A local average in the hard-core lattice gas on the hyperkagome lattice

The infinite hyperkagome lattice has sites A to F in each cell (x,y,z). The bonds are A–B(1,0,0), A–C, A–D, A–F(0,0,−1), B–C, B–E, B–F(−1,0,−1), C–D, C–E, D–E(0,−1,0), D–F, E–F(0,1,0) and their translates, where a bare letter means cell 0. Each site holds n = 0 or 1 particles. The Boltzmann weight has a factor (1 − nᵢnⱼ) for each bond and (1/4)^nᵢ for each site. Bound ⟨nᵢ⟩ on site C, averaged over the lattice's symmetries, in any periodic Gibbs state.

Bounds are rounded outwards (lower ones down, upper ones up), and the gaps between them come from the printed numbers.

Averaging over lattice symmetries keeps a state Gibbs. In a Gibbs state any finite set of free sites has Boltzmann probabilities given its boundary (the Dobrushin–Lanford–Ruelle equations), but the boundary's distribution is unknown. So any quantity's average lies between its least and greatest conditional mean, and terms that average to zero by symmetry may be added to it first. The tables give these conditional means, with one boundary state for each distinct row of means, and in each ⟨X⟩ is the wanted average. Boundary states that break an exclusion, or leave the free sites no allowed state, cannot occur and are left out.

Let site 0 = A be free, with the boundary 1 = B(1,0,0), 2 = C, 3 = D, 4 = F(0,0,−1). Take X = n₀ and Y = (n₁ + n₂ + n₃ + n₄)/4. By symmetry ⟨X⟩ = ⟨Y⟩.
boundary | odds 0:1 | X | Y | X − (4/9)(X − Y) | X − (2/7)(X − Y)
0000 | 4:1 | 1/5 | 0 | 1/9 | 1/7
0001 | 1:0 | 0 | 1/4 | 1/9 | 0.071
0011 | 1:0 | 0 | 1/2 | 0.222 | 1/7
X − (4/9)(X − Y) is least at 0000 and 0001, so ⟨X⟩ ≥ 1/9. X − (2/7)(X − Y) is greatest at 0000 and 0011, so ⟨X⟩ ≤ 1/7.

Let sites 0 = A and 1 = B(1,0,0) be free, with the boundary 2 = C, 3 = D, 4 = F(0,0,−1), 5 = C(1,0,0), 6 = E(1,0,0). Take X = (n₀ + n₁)/2, Y = (n₂ + n₃ + n₄ + n₅ + n₆)/5 and V = n₄. By symmetry ⟨X⟩ = ⟨Y⟩ and ⟨X⟩ = ⟨V⟩.
boundary | odds 00:01:10 | X | Y | V | X − (5/18)(X − Y) − (1/18)(X − V) | X − (10/39)(X − Y) + (1/39)(X − V)
00000 | 4:1:1 | 1/6 | 0 | 0 | 1/9 | 5/39
00001 | 4:0:1 | 1/10 | 1/5 | 0 | 0.122 | 5/39
00100 | 1:0:0 | 0 | 1/5 | 1 | 1/9 | 0.026
00101 | 1:0:0 | 0 | 2/5 | 1 | 0.167 | 0.077
01001 | 1:0:0 | 0 | 2/5 | 0 | 1/9 | 0.103
01101 | 1:0:0 | 0 | 3/5 | 1 | 0.222 | 5/39
X − (5/18)(X − Y) − (1/18)(X − V) is least at 00000, 00100 and 01001, so ⟨X⟩ ≥ 1/9. X − (10/39)(X − Y) + (1/39)(X − V) is greatest at 00000, 00001 and 01101, so ⟨X⟩ ≤ 5/39.

Let sites 0 = F(0,0,−1), 1 = A and 2 = B(1,0,0) be free, with the boundary 3 = D(0,0,−1), 4 = E(0,−1,−1), 5 = C, 6 = D, 7 = C(1,0,0), 8 = E(1,0,0). Take X = (n₀ + n₁ + n₂)/3 and Y = (n₃ + n₄ + n₅ + n₆ + n₇ + n₈)/6. By symmetry ⟨X⟩ = ⟨Y⟩.
boundary | odds 000:001:010:100 | X | Y | X − (2/9)(X − Y) | X − (4/25)(X − Y)
000000 | 4:1:1:1 | 1/7 | 0 | 1/9 | 3/25
000001 | 4:0:1:1 | 1/9 | 1/6 | 0.123 | 3/25
000101 | 4:0:0:1 | 1/15 | 1/3 | 0.126 | 0.109
010101 | 1:0:0:0 | 0 | 1/2 | 1/9 | 0.080
X − (2/9)(X − Y) is least at 000000 and 010101, so ⟨X⟩ ≥ 1/9. X − (4/25)(X − Y) is greatest at 000000 and 000001, so ⟨X⟩ ≤ 3/25.

Let sites 0 = A, 1 = C and 2 = B(1,0,0) be free, with the boundary 3 = D, 4 = F(0,0,−1), 5 = B, 6 = E, 7 = C(1,0,0), 8 = E(1,0,0). Take X = n₀, Y = (n₃ + n₄)/2 and V = (n₁ + n₂)/2. By symmetry ⟨X⟩ = ⟨Y⟩ and ⟨X⟩ = ⟨V⟩.
boundary | odds 000:001:010:011:100 | X | Y | V | X − (12/53)(X − Y) − (10/53)(X − V) | X − (5/39)(X − Y) − (3/13)(X − V)
000000 | 16:4:4:1:4 | 4/29 | 0 | 5/29 | 6/53 | 5/39
000001 | 4:0:1:0:1 | 1/6 | 0 | 1/12 | 6/53 | 0.126
000101 | 4:0:0:0:1 | 1/5 | 0 | 0 | 0.117 | 5/39
010000 | 4:0:1:0:0 | 0 | 1/2 | 1/10 | 0.132 | 0.087
010100 | 1:0:0:0:0 | 0 | 1/2 | 0 | 6/53 | 0.064
110000 | 1:0:0:0:0 | 0 | 1 | 0 | 0.226 | 5/39
X − (12/53)(X − Y) − (10/53)(X − V) is least at 000000, 000001 and 010100, so ⟨X⟩ ≥ 6/53. X − (5/39)(X − Y) − (3/13)(X − V) is greatest at 000000, 000101 and 110000, so ⟨X⟩ ≤ 5/39.

Using every such identity gives a linear program for the boundary states' probabilities. Each row below adds one set of free sites, which replaces any that it contains. Gaps are relative to |⟨nᵢ⟩|, which is 0.118 at the last row's midpoint.
region added | unknowns | ⟨nᵢ⟩ ≥ | ⟨nᵢ⟩ ≤ | gap | time
each single site | 4 | 0.111 | 0.143 | 27% | <0.01 s
A, B(1,0,0) | 12 | 0.1111 | 0.1201 | 7.6% | <0.01 s
F(0,0,−1), A, B(1,0,0) | 7 | 0.1111 | 0.1200 | 7.5% | <0.01 s
A, C, B(1,0,0) | 28 | 0.1162 | 0.1189 | 2.3% | 0.02 s
A, B, C, B(1,0,0) | 49 | 0.1163 | 0.1189 | 2.2% | 0.03 s
F(0,0,−1), A, C, D, B(1,0,0) | 69 | 0.1178 | 0.1189 | 0.93% | 0.04 s
A, C, D, E, F, B(1,0,0) | 145 | 0.11793 | 0.11856 | 0.53% | 0.1 s
A, C, E, B(1,0,0), E(1,0,0), A(0,1,0), D(0,1,0) | 445 | 0.11800 | 0.11856 | 0.47% | 1 s
A, A(1,0,0), B(1,0,0), C(1,0,0), A(2,0,0), B(2,0,0), C(2,0,0), B(3,0,0) | 1,003 | 0.11802 | 0.11852 | 0.42% | 8 s
A, C, E, B(1,0,0), E(1,0,0), A(0,1,0), D(0,1,0), B(1,1,0), D(1,1,0) | 1,367 | 0.11808 | 0.11820 | 0.10% | 17 s

In row 7, the range is [0.0999, 0.2001] from one region and its own symmetries alone, [0.1176, 0.1189] with identities between single sites and [0.1178, 0.1186] with some of those between pairs. The largest shifts, in total variation, that each neighbour alone can cause in a site's distribution sum to as much as 4×1/5 = 0.800, so Dobrushin's criterion proves the Gibbs state unique. With the weight (1/4)^(nᵢ) changed to w^(nᵢ), row 7 gives [0.0679, 0.0681] at w = 1/10, [0.0944, 0.0947] at w = 1/6, [0.1461, 0.1479] at w = 2/5 and [0.1697, 0.1732] at w = 3/5.